Ground-state bootstrap of a double well coupled to two harmonic modes

On the whole of ℝ³, with ħ = 1, H = ½(p_x² + p_y² + p_z²) + V and
  V = (x² − 2)² + (y − x)² + 0.5z² + 0.25x²z².
Bound the ground energy E₀ on both sides.

Bounds, including derived ones, are rounded outwards (lower ones down, upper ones up). Widths, growth factors and percentages come from the printed numbers.

Expanded, V = x⁴ + 0.25x²z² − 3x² − 2xy + y² + 0.5z² + 4. The ground state is invariant under z → −z and (x, y) → (−x, −y). The partial derivatives of V are
  V_x = 4x³ + 0.5xz² − 6x − 2y
  V_y = −2x + 2y
  V_z = 0.5x²z + z
Stationarity, ⟨[H, O]⟩ = 0, gives
  O = xp_x: ⟨p_x²⟩ = 4⟨x⁴⟩ + 0.5⟨x²z²⟩ − 6⟨x²⟩ − 2⟨xy⟩
  O = yp_y: ⟨p_y²⟩ = −2⟨xy⟩ + 2⟨y²⟩
  O = zp_z: ⟨p_z²⟩ = 0.5⟨x²z²⟩ + ⟨z²⟩
  O = xp_y − yp_x: −4⟨x³y⟩ − 0.5⟨xyz²⟩ − 2⟨x²⟩ + 8⟨xy⟩ + 2⟨y²⟩ = 0
So E₀ = ⟨ε⟩, with ε = 3x⁴ + 0.75x²z² − 6x² − 4xy + 2y² + z² + 4.

Every state has ⟨O†O⟩ ≥ 0, and the ground state also has ⟨O†[H, O]⟩ ≥ 0, as O cannot lower its energy. For O = ∂_x + W, with a polynomial W, these are ⟨P⟩ ≥ 0 and ⟨N⟩ ≥ 0, where
  P = xV_x + W² − W_x, N = ½V_xx − 2WV_x + 0.5|∇W|², and likewise in the other variables.

From below:
  O = ∂_x + 1.1x − 0.9y: P₁ = 4x⁴ + 0.5x²z² − 4.79x² − 3.98xy + 0.81y² − 1.1
  O = ∂_y − 0.9x + y: P₂ = 0.81x² − 3.8xy + 3y² − 1
  O = ∂_z + z: P₃ = 0.5x²z² + 2z² − 1
  ε − 0.5P₁ − 0.5P₂ − 0.5P₃ = x⁴ + 0.25x²z² − 4.01x² − 0.11xy + 0.095y² + 5.55
This equals 1.4 + 0.25x²z² + Σ vᵀGv, where the positive pivots of G's Gaussian elimination show that it is a sum of squares:
  v = (x², 1), G = [1, −2.025; −2.025, 4.15], pivots ≈ 1.0, 0.049
  v = (y, x), G = [0.095, −0.055; −0.055, 0.04], pivots ≈ 0.095, 0.0082
Hence E₀ ≥ 1.4.

Give weight 1 to x and z and weight 2 to y and each momentum. Both conditions, for all O up to a total weight, and stationarity, for products of two such O, form a semidefinite program in the moments. Its least and greatest ⟨H⟩ bound E₀, and its duals are checked exactly. The width between the bounds is relative to the zero-point energy, E₀ − min V ≈ 3.32.

constraints | free moments | lower | upper | width | seconds
⟨V⟩ with position moments only | 7 | 0 | none | — | 0.08
weight 2, without ⟨O†[H, O]⟩ ≥ 0 | 7 | 1.53 | none | — | 0.1
weight 2 (10 operators) | 7 | 1.53 | 4.43 | 0.87 | 0.2
weight 3 (22 operators) | 21 | 3.09 | 4.36 | 0.38 | 0.3
weight 4 (49 operators) | 39 | 3.309 | 3.394 | 0.026 | 1
weight 5 (91 operators) | 84 | 3.3188 | 3.337 | 0.0055 | 8
weight 6 (168 operators) | 134 | 3.3201844 | 3.320273 | 2.7×10⁻⁵ | 66
weight 7 (280 operators) | 243 | 3.32018661 | 3.32018702 | 1.2×10⁻⁷ | 520

Trial states give E₀ ≤ 3.387 (Hartree product) and E₀ ≤ 3.3201877 (34 oscillator states a variable). The bootstrap's upper bound passes the first at weight 5.

With constraints left out at weight 5, each bound's distance from the opposite end of the best interval, [3.32018661, 3.32018702], grows by the factor in brackets:

restriction | lower | upper
no product of two momenta | 3.309 (×8.1) | 3.49 (×10)
⟨O†O⟩ only without momenta | 3.3167 (×2.5) | 3.345 (×1.5)
⟨O†O⟩ only to weight 4 | 3.3177 (×1.8) | 3.338 (×1.1)
no O of weight 5 acts on y | 3.3164 (×2.7) | 3.341 (×1.2)
no O of weight 5 acts on z | 3.3186 (×1.1) | 3.339 (×1.1)

The same constraints bound other means. The further columns are uncertified.

mean of | certified at weight 5 | a loose optimum at weight 2, without ⟨O†[H, O]⟩ ≥ 0 | Hartree product state
x² | [1.621, 1.659] | 2.01 | 1.68
y² | [1.816, 1.888] | 2.04 | 1.89
z² | [0.3730, 0.3753] | 0.50 | 0.37
xy | [1.494, 1.552] | 1.77 | 1.54
y²z² | [0.668, 0.693] | not fixed | 0.70
x²z² | [0.587, 0.599] | 0 within 10⁻⁴ | 0.62
x⁴ | [3.52, 3.64] | 4.03 | 3.67
p_x² | [1.680, 1.773] | 0.54 | 1.83

The variance of x is at least 1.621, so the dipole sum rule makes its polarizability at least 4 × 1.621² ≥ 10.510. A Gaussian with variances 0.13, 0.35 and 0.37, centred at (1.2, 1.2, 0), gives E₀ ≤ 3.435, above the best upper bound by 3.5% of the zero-point energy. The harmonic approximation min V + ½Σω, with min V ≈ 0 and ω ≈ 1.32, 1.41, 4.27, gives 3.5, which is provably too high.